Proving the ground-state spin of a seven-site cluster with 11 bonds as the repulsion varies

The seven sites have one orbital each, and the 11 bonds are 1–2–3–4–5, 1–4, 2–4, 2–5, 2–6, 2–7, 4–6 and 4–7. The Hamiltonian is H = −t Σ hᵢⱼ + U Σ nᵢ↑nᵢ↓ + V Σ (nᵢ − 1)(nⱼ − 1), where hᵢⱼ = Σσ (c†ᵢσ cⱼσ + h.c.) hops along a bond. Here t = −1 and V = 2 on the bonds, so energies are in units of |t|.

E(S) is the finite model's lowest energy with seven electrons and total spin S. Which spin is lowest at each point of 3 ≤ U ≤ 8?

Lower bounds are rounded down, intervals where the spin is proved are rounded inwards, and those that contain a crossing outwards. Percentages come from the printed intervals.

The one-electron levels are −2.702, −1, 0 (four times) and 3.702, so seven free electrons leave an open shell, with three in the four orbitals at 0. Values on a grid prove nothing in between, but each E is a minimum of functions linear in U, and so is concave. It therefore lies above the chord through any two lower bounds, between their points, and below the straight line ⟨H(U)⟩ of any one trial state, whose slope is that state's number of doubly occupied sites. The lower bounds below come from verified Cholesky factorizations (the numbers of multiplets are 784 for S = 1/2 and 392 for S = 3/2; 1.7 s in all), and the lines from the lowest state at each point, rounded upwards.

U | E(1/2) ≥ | line above E(1/2) | E(3/2) ≥ | line above E(3/2) | other spins ≥
3 | −6.0587 | −9.7004 + 1.214U | −5.9451 | −9.7753 + 1.2768U | −5.3077
4 | −4.9323 | −9.0714 + 1.0349U | −4.7798 | −7.0545 + 0.5687U | −4.5863
4.34 | −4.5916 | −8.7961 + 0.9688U | −4.5910 | −6.9424 + 0.5419U | −4.3563
4.5 | −4.4392 | −8.6559 + 0.9371U | −4.5053 | −6.8878 + 0.5295U | −4.2511
6 | −3.3895 | −5.9173 + 0.4214U | −3.7932 | −6.3309 + 0.423U | −3.3641
8 | −2.6816 | −5.0368 + 0.2945U | −3.0661 | −5.5434 + 0.3097U | −2.4770

The lines above E(3/2) from U = 6 and 8 meet at U ≈ 6.9506, at a height of −3.3908. The nearest rival chord, under E(1/2), is at −3.0530 there and clears both ends too, so S = 3/2 on that whole interval. Between U = 4 and 4.34, the chord under E(3/2) minus the line −9.0714 + 1.0349U above E(1/2) goes from 0.1520 to −0.011066, which gives S = 1/2 from 4 up to 4.316. Between U = 6 and 4.5, the chord under E(1/2) minus the line −6.3309 + 0.423U above E(3/2) goes from 0.4034 to −0.0118, which gives S = 3/2 from 6 down to 4.543. The points were chosen one at a time, each near the middle of a long stretch that was still open. Using every interval's chords and the lines from its two ends, they decide this much:

point added | proved | share of the range left open
3 and 8 | S = 1/2 on (3, 3.17); S = 3/2 on (6.95, 8) | 76%
6 | S = 1/2 on (3, 3.22); S = 3/2 on (5.14, 8) | 38%
4 | S = 1/2 on (3, 4.28); S = 3/2 on (4.76, 8) | 9.6%
4.5 | S = 1/2 on (3, 4.329); S = 3/2 on (4.356, 8) | 0.54%
4.34 | S = 1/2 on (3, 4.3411); S = 3/2 on (4.3426, 8) | 0.030%

The doublet and the quartet cross somewhere in 4.3411 ≤ U ≤ 4.3426. At U = 4.34 their lines' slopes are 0.9688 and 0.5419, so raising U favours the quartet.